Frustration among ten commuting Pauli strings on five qubits

Each site has a spin ½ with Pauli matrices X, Y, Z, and a string is a product of these. Using the relations among its commuting terms, find the lowest eigenvalue E₀ of
  (a) H = −Z₁Z₂X₃ + X₁Y₂X₄ − Y₁X₂Z₅ − Y₁Y₃Y₄ − X₁Z₃Y₅ − Z₁Z₄X₅ − Y₂Y₃X₅ − X₃X₄Z₅ − Z₁X₂Z₃X₅ + X₁X₂Z₄Y₅
  (b) H = −Y₁X₂X₄ + X₁Z₂X₅ + Y₁Y₃Y₅ + Z₁Z₄Z₅ − Z₂Y₃Z₄ − X₂X₃Z₅ + Z₃X₄X₅ − Z₁Z₂Y₃Z₅ + Z₁Y₂X₄X₅ + Z₁Z₃Y₄Y₅
  (c) H = Y₁Y₂X₄ + 2Z₁X₃Y₄ + 2Y₁Y₃Y₅ + 2X₁Z₄Z₅ + Y₂X₃Z₅ − X₂Y₄Y₅ − Z₁Z₂Z₃X₄ − 2X₁Z₂Y₃Z₅ + Z₁X₂X₃Y₅ + 2Y₁X₃X₄Z₅
  (d) H = −4Y₁Y₂Z₄ − 4X₁X₂Z₅ − 3Y₁X₃X₅ + 3Z₁X₄Y₅ + 4X₂X₃X₄ + 3Z₂Y₄X₅ − 4Z₃Z₄Z₅ − 3X₁X₂Z₃Z₄ + 5Y₁Y₂Z₃Z₅ + 2Z₂Z₃X₄Y₅

(a) Give each string the sign that H favours: g₁ = Z₁Z₂X₃, g₂ = −X₁Y₂X₄, g₃ = Y₁X₂Z₅, g₄ = Y₁Y₃Y₄, g₅ = X₁Z₃Y₅, g₆ = Z₁Z₄X₅, g₇ = Y₂Y₃X₅, g₈ = X₃X₄Z₅, g₉ = Z₁X₂Z₃X₅, g₁₀ = −X₁X₂Z₄Y₅. With the projectors uₖ = (1 − gₖ)/2,
  H = −10 + 2u₁ + 2u₂ + 2u₃ + 2u₄ + 2u₅ + 2u₆ + 2u₇ + 2u₈ + 2u₉ + 2u₁₀.

Where a product is −1, at least one factor is −1. Among the frustrated products are
  g₃g₅g₉ = (−Z₁X₂Z₃X₅)(Z₁X₂Z₃X₅) = −1, so u₃ + u₅ + u₉ ≥ 1
  g₁g₂g₆g₈g₁₀ = (−Y₁X₂X₃X₄)(Z₁Z₄X₅)(X₃X₄Z₅)(−X₁X₂Z₄Y₅) = (−X₁X₂X₃Y₄X₅)(X₃X₄Z₅)(−X₁X₂Z₄Y₅) = (X₁X₂Z₄Y₅)(−X₁X₂Z₄Y₅) = −1, so u₁ + u₂ + u₆ + u₈ + u₁₀ ≥ 1
With weights 2 and 2 they add up to 2u₁ + 2u₂ + 2u₃ + 2u₅ + 2u₆ + 2u₈ + 2u₉ + 2u₁₀ ≥ 4. No coefficient exceeds H's, so E₀ ≥ −10 + 4 = −6.

The strings g₁, g₂, g₃, g₄ and g₅ are independent, so some state has g₁ = g₂ = g₃ = g₄ = 1, g₅ = −1. In it
  g₆ = −g₁g₂g₃g₄g₅ = 1
  g₇ = −g₁g₃g₅ = 1
  g₈ = −g₁g₂g₃ = −1
  g₉ = −g₃g₅ = 1
  g₁₀ = −g₁g₂g₄g₅ = 1
It pays for g₅ and g₈, and has energy −10 + 2 + 2 = −6. The bounds meet, so E₀ = −6.

(b) Let g₁ = Y₁X₂X₄, g₂ = −X₁Z₂X₅, g₃ = −Y₁Y₃Y₅, g₄ = −Z₁Z₄Z₅, g₅ = Z₂Y₃Z₄, g₆ = X₂X₃Z₅, g₇ = −Z₃X₄X₅, g₈ = Z₁Z₂Y₃Z₅, g₉ = −Z₁Y₂X₄X₅, g₁₀ = −Z₁Z₃Y₄Y₅. Then
  H = −10 + 2u₁ + 2u₂ + 2u₃ + 2u₄ + 2u₅ + 2u₆ + 2u₇ + 2u₈ + 2u₉ + 2u₁₀.

Among the frustrated products are
  g₁g₂g₉ = (Z₁Y₂X₄X₅)(−Z₁Y₂X₄X₅) = −1, so u₁ + u₂ + u₉ ≥ 1
  g₄g₅g₈ = (−Z₁Z₂Y₃Z₅)(Z₁Z₂Y₃Z₅) = −1, so u₄ + u₅ + u₈ ≥ 1
With weights 2 and 2 they add up to 2u₁ + 2u₂ + 2u₄ + 2u₅ + 2u₈ + 2u₉ ≥ 4, so E₀ ≥ −10 + 4 = −6.

The strings g₁, g₂, g₃, g₄ and g₆ are independent, so some state has g₁ = g₂ = g₃ = g₄ = g₆ = 1. In it
  g₅ = g₂g₃g₄ = 1
  g₇ = g₁g₃g₆ = 1
  g₈ = −g₂g₃ = −1
  g₉ = −g₁g₂ = −1
  g₁₀ = g₁g₃g₄g₆ = 1
It pays for g₈ and g₉, and has energy −10 + 2 + 2 = −6. The bounds meet, so E₀ = −6.

(c) Let g₁ = −Y₁Y₂X₄, g₂ = −Z₁X₃Y₄, g₃ = −Y₁Y₃Y₅, g₄ = −X₁Z₄Z₅, g₅ = −Y₂X₃Z₅, g₆ = X₂Y₄Y₅, g₇ = Z₁Z₂Z₃X₄, g₈ = X₁Z₂Y₃Z₅, g₉ = −Z₁X₂X₃Y₅, g₁₀ = −Y₁X₃X₄Z₅. Then
  H = −15 + 2u₁ + 4u₂ + 4u₃ + 4u₄ + 2u₅ + 2u₆ + 2u₇ + 4u₈ + 2u₉ + 4u₁₀.

Among the frustrated products are
  g₁g₅g₁₀ = (Y₁X₃X₄Z₅)(−Y₁X₃X₄Z₅) = −1, so u₁ + u₅ + u₁₀ ≥ 1
  g₇g₈g₁₀ = (Y₁X₃X₄Z₅)(−Y₁X₃X₄Z₅) = −1, so u₇ + u₈ + u₁₀ ≥ 1
With weights 2 and 2 they add up to 2u₁ + 2u₅ + 2u₇ + 2u₈ + 4u₁₀ ≥ 4, so E₀ ≥ −15 + 4 = −11.

The strings g₁, g₂, g₃, g₄ and g₆ are independent, so some state has g₁ = −1, g₂ = g₃ = g₄ = g₆ = 1. In it
  g₅ = −g₁g₂g₄ = 1
  g₇ = g₁g₂g₃g₆ = −1
  g₈ = −g₁g₃g₄g₆ = 1
  g₉ = g₂g₆ = 1
  g₁₀ = g₂g₄ = 1
It pays for g₁ and g₇, and has energy −15 + 2 + 2 = −11. The bounds meet, so E₀ = −11.

(d) Let g₁ = Y₁Y₂Z₄, g₂ = X₁X₂Z₅, g₃ = Y₁X₃X₅, g₄ = −Z₁X₄Y₅, g₅ = −X₂X₃X₄, g₆ = −Z₂Y₄X₅, g₇ = Z₃Z₄Z₅, g₈ = X₁X₂Z₃Z₄, g₉ = −Y₁Y₂Z₃Z₅, g₁₀ = −Z₂Z₃X₄Y₅. Then
  H = −35 + 8u₁ + 8u₂ + 6u₃ + 6u₄ + 8u₅ + 6u₆ + 8u₇ + 6u₈ + 10u₉ + 4u₁₀.

Among the frustrated products are
  g₁g₇g₉ = (Y₁Y₂Z₃Z₅)(−Y₁Y₂Z₃Z₅) = −1, so u₁ + u₇ + u₉ ≥ 1
  g₂g₃g₄g₅ = (−Z₁X₂X₃Y₅)(−Z₁X₄Y₅)(−X₂X₃X₄) = (X₂X₃X₄)(−X₂X₃X₄) = −1, so u₂ + u₃ + u₄ + u₅ ≥ 1
  g₃g₅g₉g₁₀ = (−Y₁X₂X₄X₅)(−Y₁Y₂Z₃Z₅)(−Z₂Z₃X₄Y₅) = (Z₂Z₃X₄Y₅)(−Z₂Z₃X₄Y₅) = −1, so u₃ + u₅ + u₉ + u₁₀ ≥ 1
With weights 8, 4 and 2 they add up to 8u₁ + 4u₂ + 6u₃ + 4u₄ + 6u₅ + 8u₇ + 10u₉ + 2u₁₀ ≥ 14, so E₀ ≥ −35 + 14 = −21.

The strings g₁, g₂, g₃, g₄ and g₇ are independent, so some state has g₁ = g₃ = −1, g₂ = g₄ = g₇ = 1. In it
  g₅ = −g₂g₃g₄ = 1
  g₆ = −g₁g₂g₄ = 1
  g₈ = g₂g₇ = 1
  g₉ = −g₁g₇ = 1
  g₁₀ = −g₁g₂g₄g₇ = 1
It pays for g₁ and g₃, and has energy −35 + 8 + 6 = −21. The bounds meet, so E₀ = −21.